Jaynes–Cummings–Hubbard model on the face-centred cubic lattice at filling 1/2

Each site of the infinite face-centred cubic lattice holds any number of photons a, and one two-level atom with lowering operator σ, so that n = a†a + σ†σ counts excitations. A site has 12 neighbours.
H = −Σ_⟨ij⟩ K_ij + Σ u_i, with K_ij = a_i†a_j + h.c. and u = −40(a†σ + σ†a).
Bound e, the lowest energy per site at mean density ⟨n⟩ = 1/2.

Bounds and percentage ranges are rounded outwards (lower ends down, upper ends up). Gaps and other percentages come from the printed numbers.

Anderson's bound writes H as a sum of overlapping cluster Hamiltonians h, each at least its lowest level. A chemical potential handles the density: replacing u by v = u + 41n shifts e by 20.5. Each h conserves N = Σ n, so small N can be diagonalized (levels at or near the minimum are rounded down, to certified floors). For the tail of large N, h is bounded by a sum of one-site floors, since ±K_ij ≤ n_i + n_j, and a tangent to the lower polariton, −40√n, gives u ≥ −89/4 − (1600/89)n.
A bond has h = −K₁₂ + (1/12)(v₁ + v₂). On |σ, σ⟩, |a, σ⟩, |a, a⟩, |aσ, 0⟩, |a², 0⟩ (symmetrized) it is [41/6, −(10/3)√2, 0, 0, 0; −(10/3)√2, 41/6, −(10/3)√2, −1, 0; 0, −(10/3)√2, 41/6, 0, −2; 0, −1, 0, 41/6, −(10/3)√2; 0, 0, −2, −(10/3)√2, 41/6]. For N = 0…3 the lowest levels are 0, −0.454, −0.442, 0.389. For whole n the floor is (327/356)n − 89/48 ≥ 0.89n − 89/48 on each end, so h ≥ 0.89N − 89/24, which is at least −0.1484 from N = 4 on. So e ≥ −20.5 + 6 × (−0.454) ≥ −23.224.

Trial states bound e from above. The best Gutzwiller product of one-site states that was found has probabilities P(0), P(1), … ≈ 0.527, 0.447, 0.026, <0.001, … with |⟨a⟩| = 0.50 and |⟨σ⟩| = 0.38. From its unrounded amplitudes, on-site energy −19.239 and hopping −3.006 give e ≤ −22.245. Products of clusters of 2 sites, holding 1/12 of the bonds, give −22.247. Those of 3 sites, holding 1/6 of the bonds, give −22.249. Those of 4 sites, holding 1/4 of the bonds, give −22.251.

In the table, a cluster's bonds first have equal weights within a class, each with its share of its ends. Then each u, n and bond gets its own weight. The chemical potential is optimized for every entry. Sectors up to the listed N are certified one by one, on symmetric states, which hold the lowest level by Perron–Frobenius. A 4-clique is four mutually bonded sites, and also counts as two triangles on one bond. Gaps from the reweighted bounds to −22.251 are relative to T = 3.01, the size of the hopping energy in the cluster product.
clusters | sites | N ≤ | states in the largest sector | e ≥ (equal) | e ≥ (reweighted) | gap | seconds
bonds | 2 | 18 | 37 | −23.224 | −23.224 | 32% | 0.07
pairs of adjacent bonds | 3 | 7 | 106 | −22.735 | −22.735 | 16% | 0.2
triangles | 3 | 7 | 40 | −22.706 | −22.706 | 15% | 0.04
4-cliques | 4 | 8 | 97 | −22.687 | −22.687 | 14% | 0.1
two triangles on one bond | 4, 4, 4 | 10 | 786 | −22.691 | −22.688 | 15% | 2

At the optimum the 4-site cluster has N = 2, and P(n) ≈ 0.516, 0.468, 0.016, <0.001, …, against 0.527, 0.447, 0.025, 0.001, <0.001, … in the cluster product. Thus −22.687 ≤ e ≤ −22.251, and the Gutzwiller bound is too high by 0.19% to 15% of T.

With the hopping scaled by s, using reweighted 4-cliques:
s | e ≥ | Gutzwiller e ≤
1/4 | −20.551 | −20.416
1/2 | −21.192 | −20.926
3/4 | −21.908 | −21.537
5/4 | −23.520 | −23.035
3/2 | −24.399 | −23.893
2 | −26.273 | −25.766
As e is concave in s, the true hopping energy at s = 1 is at least (−26.273 + 22.251)/1 = −4.022 and at most (−22.251 + 20.551)/0.75 < −2.266.